NH⁷⁺ at a bond length of 0.15: a two-sided bound from Temple's inequality, and the terms that raise the lower bound

An electron moves around two fixed nuclei on the z axis: A, of charge 7, at z = −0.075, and B, of charge 1, at z = 0.075. Its distances are a from A and b from B. E is the ground-state energy. In atomic units, without the constant Coulomb energy between A and B,
  H = −∇²/2 + V, with V = −7/a − 1/b.
The task is to bound E from both sides, without a basis set. Proved bounds are rounded outwards at each step, starting from unrounded values. The window and the final percentages come from the printed energies, and a number after “at most” is rounded up.

The configurations are |a − b| ≤ 0.15 ≤ a + b. Let c = (a² + b² − 0.0225)/(2ab), the cosine of the angle between the directions to A and B. The lowest state is unique and has no nodes, so it is a function of a and b. With Δ = ∇²,
  |∇a|² = 1, |∇b|² = 1, ∇a·∇b = c, Δa = 2/a, Δb = 2/b.

Let E₁ be the next level among states of this form, or the start of their continuum if there is none. On these states (H − E)(H − E₁) ≥ 0, as no level lies between. For a trial state with mean ⟨H⟩ < E₁ and variance σ² = ⟨H²⟩ − ⟨H⟩², that gives
  ⟨H⟩ − σ²/(E₁ − ⟨H⟩) ≤ E ≤ ⟨H⟩ (Temple's inequality).
E₁ may be replaced by a proved lower bound that is still above ⟨H⟩, but not by a variational estimate, which is too high. So first bound E₁ from below.

Give the nuclei shares κ₁ and κ₂ of the kinetic energy, with κ₁ + κ₂ = 1. The two parts are hydrogen-like, with levels −49/(2κ₁n²) and −1/(2κ₂n²) for n ≥ 1. At the best split, these add up to −(7/n₁ + 1/n₂)²/2. By Weyl's inequality, n₁ = n₂ = 1 bounds the lowest level, and n₁ = 2, n₂ = 1 the second. This proves E₁ ≥ −10.125.

That argument ignores how much the two nuclei's lowest orbitals overlap. The Birman–Schwinger principle uses it. Let T = (k² − ∇²)/2. The eigenvalues of T⁻¹(1/a) are 1/(kn) for n ≥ 1, and the largest belongs to the Sturmian exp(−ka). So in the inner product ⟨f|T|g⟩,
  kT⁻¹(7/a + 1/b) ≤ 4 + (7Π₁ + Π₂)/2,
where Π₁ and Π₂ project on the two nuclei's Sturmians. Their overlap is O = (1 + w) exp(−w), with w = 0.15k, so the second largest eigenvalue of 7Π₁ + Π₂ is Λ = 4 − √(9 + 7O²). At most one level lies below −k²/2 if 4 + Λ/2 ≤ k. Iterate, working from unrounded values and rounding k up:
  k | O | Λ | 4 + Λ/2
  4.5 | 0.8528 | 0.2462 | 4.1231
  4.13 | 0.8716 | 0.2161 | 4.1080
  4.11 | 0.8726 | 0.2144 | 4.1072
The condition holds at k = 4.11, which proves E₁ ≥ −8.5.

The better of these is E₁ ≥ −8.5. Now take ψ = P exp(−S). For any function g,
  H(g exp(−S)) = (Wg + ∇S·∇g − Δg/2) exp(−S), with W = V + ΔS/2 − |∇S|²/2.
The variance is the mean square of Hψ/ψ − ⟨H⟩, the deviation of the local energy. Each round shows how much of it lies in a few regions, but chooses its term by scanning a fixed list of 15 terms for P and 3 for S, with S limited to three terms in all. A constant in a denominator is tried at two values, and the better is used. Terms are ranked by the lower bound that they give. The best term, one of the next four, the one with the lowest ⟨H⟩ and a few drawn at random are shortlisted and optimized more thoroughly, and the best of them is kept. A large variational calculation, which is no part of the proof, is done first to set the regions and the constants, to measure gains and to judge when to stop.
The tables below are only computed. Those of the shortlists use unrounded values, and leave out near-ties with the best. For each state that is kept, P is optimized again after S is rounded, and ⟨H⟩ and σ² are enclosed by quadrature with rigorous error bounds.

Start with S = 6.93a + 0.65b and P = 1. The local energy is
  W = −0.07/a − 0.35/b − 24.2237 − 4.5045c,
so its mean and variance follow from those of its terms, which are shown rounded:
  term | mean | covariances with the terms so far
  1/a | 7.37184 | 52.67
  1/b | 5.36074 | 5.64, 16.08
  c | 0.679761 | −1.289, −0.913, 0.1412
Then ⟨H⟩ ≈ −29.67797 and σ² ≤ 1.68. Temple's correction is at most 1.68/21.1 ≤ 0.0797, which proves −29.7577 ≤ E ≤ −29.6779.

Round 1. Of four regions, which may overlap, those with the most variance are:
  region | probability | share of σ² | mean deviation there
  a < 0.06 | 6% | 21% | 0.4
  b < 0.1 | 7% | 61% | −0.6
  c < 0.1 | 9% | 47% | 1.8
With S = αa + βb, some shortlisted terms for P have these values of ∇S·∇g − Δg/2:
  g = (a − b)⁴: −4(a − b)³/a + 4(a − b)³/b + 12(a − b)²(c − 1) + 4α(1 − c)(a − b)³ + 4β(a − b)³(c − 1)
  g = b²: −3 + 2βb + 2αbc
  g = 1/(0.1 + b): 1/(b(0.1 + b)²) − β/(0.1 + b)² − αc/(0.1 + b)² − 1/(0.1 + b)³
  g = a: −1/a + α + βc
With all the parameters optimized again for each shortlisted term:
  term | its coefficient | ⟨H⟩ | σ² | lower bound
  (a − b)⁴ in P | 18 | −29.68000 | 0.771 | −29.7164
  b² in P | 0.91 | −29.63313 | 2.18 | −29.7365
  (a − b)³ in S | 1.1 | −29.67872 | 1.59 | −29.7539
  1/(0.1 + b) in P | 0.0073 | −29.66813 | 1.17 | −29.7234
  (a − b)² in S | −0.84 | −29.68007 | 0.170 | −29.6881
  a in P | no gain (meaning under about 1% of what is left to gain)
Keep (a − b)² in S. Rounded, S = 6.78a + 0.71b − 0.85(a − b)² and P = 1.
Then ⟨H⟩ ≈ −29.679839 and σ² ≤ 0.176. Temple's correction is at most 0.176/21.1 ≤ 0.00835, which proves −29.68819 ≤ E ≤ −29.67983.

Round 2. Of four regions, which may overlap, those with the most variance are:
  region | probability | share of σ² | mean deviation there
  b < 0.1 | 7% | 17% | 0.11
  a > 0.4 | 7% | 20% | 0.71
  c < 0.1 | 9% | 17% | 0.08
With S = αa + βb + γ(a − b)², some shortlisted terms for P have these values of ∇S·∇g − Δg/2:
  g = a: −1/a + α + 2γ(1 − c)(a − b) + βc
  g = 1/(a + b): 1/(a(a + b)²) + 1/(b(a + b)²) − α(1 + c)/(a + b)² − β(1 + c)/(a + b)² − 2(1 + c)/(a + b)³
  g = b²: −3 + 2βb + 4γb(a − b)(c − 1) + 2αbc
  g = 1/(0.5 + b): 1/(b(0.5 + b)²) − β/(0.5 + b)² + 2γ(1 − c)(a − b)/(0.5 + b)² − αc/(0.5 + b)² − 1/(0.5 + b)³
With all the parameters optimized again for each shortlisted term:
  term | its coefficient | ⟨H⟩ | σ² | lower bound
  a in P | 0.91 | −29.682518 | 0.0681 | −29.68573
  (a − b)/(a + b) in P | 0.0052 | −29.680707 | 0.139 | −29.68728
  (a − b)²/(a + b) in P | −0.032 | −29.681012 | 0.134 | −29.68735
  1/(a + b) in P | −0.0015 | −29.682676 | 0.0624 | −29.68562
  b² in P | −0.28 | −29.681664 | 0.105 | −29.68664
  1/(0.5 + b) in P | −0.049 | −29.682007 | 0.110 | −29.68720
Keep 1/(a + b) in P. Rounded, S = 6.82a + 0.74b − 0.86(a − b)² and P = 1 − 0.0015/(a + b).
Then ⟨H⟩ ≈ −29.682608 and σ² ≤ 0.0641. Temple's correction is at most 0.0641/21.1 ≤ 0.00304, which proves −29.68565 ≤ E ≤ −29.68260.

Round 3. Of four regions, which may overlap, those with the most variance are:
  region | probability | share of σ² | mean deviation there
  a < 0.06 | 6% | 19% | −0.18
  b < 0.1 | 7% | 37% | 0.18
  c < 0.1 | 9% | 34% | 0.03
With S = αa + βb + γ(a − b)², some shortlisted terms for P have these values of ∇S·∇g − Δg/2:
  g = b: −1/b + β + 2γ(a − b)(c − 1) + αc
  g = a²: −3 + 2αa + 4γa(1 − c)(a − b) + 2βac
  g = (a − b)³: −3(a − b)²/a + 3(a − b)²/b + 6(a − b)(c − 1) + 3α(1 − c)(a − b)² + 3β(a − b)²(c − 1) + 12γ(1 − c)(a − b)³
With all the parameters optimized again for each shortlisted term:
  term | its coefficient | ⟨H⟩ | σ² | lower bound
  b² in P | −0.11 | −29.683022 | 0.0520 | −29.68548
  a in P | 0.65 | −29.683147 | 0.0443 | −29.68524
  b in P | −0.48 | −29.682893 | 0.0531 | −29.68540
  a² in P | −0.17 | −29.683065 | 0.0468 | −29.68528
  (a − b)³ in P | 0.86 | −29.682684 | 0.0240 | −29.68381
Keep (a − b)³ in P, although a in P gives a lower ⟨H⟩. Rounded, S = 6.84a + 0.72b − 0.92(a − b)² and P = 1 − 0.0015/(a + b) + 0.86(a − b)³.
Then ⟨H⟩ ≈ −29.682689 and σ² ≤ 0.0240. Temple's correction is at most 0.0240/21.1 ≤ 0.00114, which proves −29.68383 ≤ E ≤ −29.68268.

Round 4. Of four regions, which may overlap, those with the most variance are:
  region | probability | share of σ² | mean deviation there
  a < 0.06 | 6% | 7% | 0.02
  a > 0.4 | 6% | 38% | 0.37
  c < 0.1 | 9% | 8% | −0.02
With S = αa + βb + γ(a − b)², some shortlisted terms for P have these values of ∇S·∇g − Δg/2:
  g = ab: −a/b − b/a − c + αb + βa + 2γa(a − b)(c − 1) + 2γb(1 − c)(a − b) + αac + βbc
With all the parameters optimized again for each shortlisted term:
  term | its coefficient | ⟨H⟩ | σ² | lower bound
  a in P | −0.51 | −29.6830489 | 0.0105 | −29.683546
  b² in P | −0.14 | −29.6831451 | 0.00895 | −29.683568
  ab in P | −0.21 | −29.6830916 | 0.00787 | −29.683463
Keep ab in P, although b² in P gives a lower ⟨H⟩. Rounded, S = 6.81a + 0.689b − 0.86(a − b)² and P = 1 − 0.001/(a + b) + 0.87(a − b)³ − 0.2ab.
Then ⟨H⟩ ≈ −29.6831295 and σ² ≤ 0.00710. Temple's correction is at most 0.00710/21.1 ≤ 3.37×10⁻⁴, which proves −29.683467 ≤ E ≤ −29.683129.

Round 5. Of four regions, which may overlap, those with the most variance are:
  region | probability | share of σ² | mean deviation there
  a < 0.06 | 6% | 10% | 0.07
  a > 0.4 | 6% | 73% | −0.21
  c < 0.1 | 9% | 10% | 0.044
With S = αa + βb + γ(a − b)², some shortlisted terms for P have these values of ∇S·∇g − Δg/2:
  g = (a − b)²: −2(a − b)/a + 2(a − b)/b + 2(c − 1) + 2α(1 − c)(a − b) + 2β(a − b)(c − 1) + 8γ(1 − c)(a − b)²
  g = (a − b)⁶: −6(a − b)⁵/a + 6(a − b)⁵/b + 30(a − b)⁴(c − 1) + 6α(1 − c)(a − b)⁵ + 6β(a − b)⁵(c − 1) + 24γ(1 − c)(a − b)⁶
  g = (a − b)⁴: −4(a − b)³/a + 4(a − b)³/b + 12(a − b)²(c − 1) + 4α(1 − c)(a − b)³ + 4β(a − b)³(c − 1) + 16γ(1 − c)(a − b)⁴
  g = 1/(0.1 + b)³: 3/(b(0.1 + b)⁴) − 3β/(0.1 + b)⁴ + 6γ(1 − c)(a − b)/(0.1 + b)⁴ − 3αc/(0.1 + b)⁴ − 6/(0.1 + b)⁵
With all the parameters optimized again for each shortlisted term:
  term | its coefficient | ⟨H⟩ | σ² | lower bound
  (a − b)² in P | no gain
  (a − b)⁶ in P | 18 | −29.6831090 | 0.00709 | −29.683444
  (a − b)⁴ in P | 0.70 | −29.6831040 | 0.00717 | −29.683442
  a in P | 0.18 | −29.6831562 | 0.00636 | −29.683456
  1/(0.1 + b)³ in P | 0.00000039 | −29.6830975 | 0.00767 | −29.683459
  b in P | 0.29 | −29.6831837 | 0.00544 | −29.683441
Keep b in P. Rounded, S = 6.803a + 0.97b − 0.87(a − b)² and P = 1 − 0.0009/(a + b) + 0.9(a − b)³ − 0.21ab + 0.29b.
Then ⟨H⟩ ≈ −29.6831830 and σ² ≤ 0.00550. Temple's correction is at most 0.00550/21.1 ≤ 2.61×10⁻⁴, which proves −29.683445 ≤ E ≤ −29.683183.
The last table's best bound is within the search's tolerance of the large calculation's E, so stop here.

The window is 2.6×10⁻⁴ wide, at most 8.9×10⁻⁶ of the binding energy below the continuum at 0. The large variational calculation gives E ≈ −29.683361 and E₁ ≤ −7.9 (computed). So 32% of the window lies below E, and a better bound on E₁ could cut Temple's correction by at most 3%.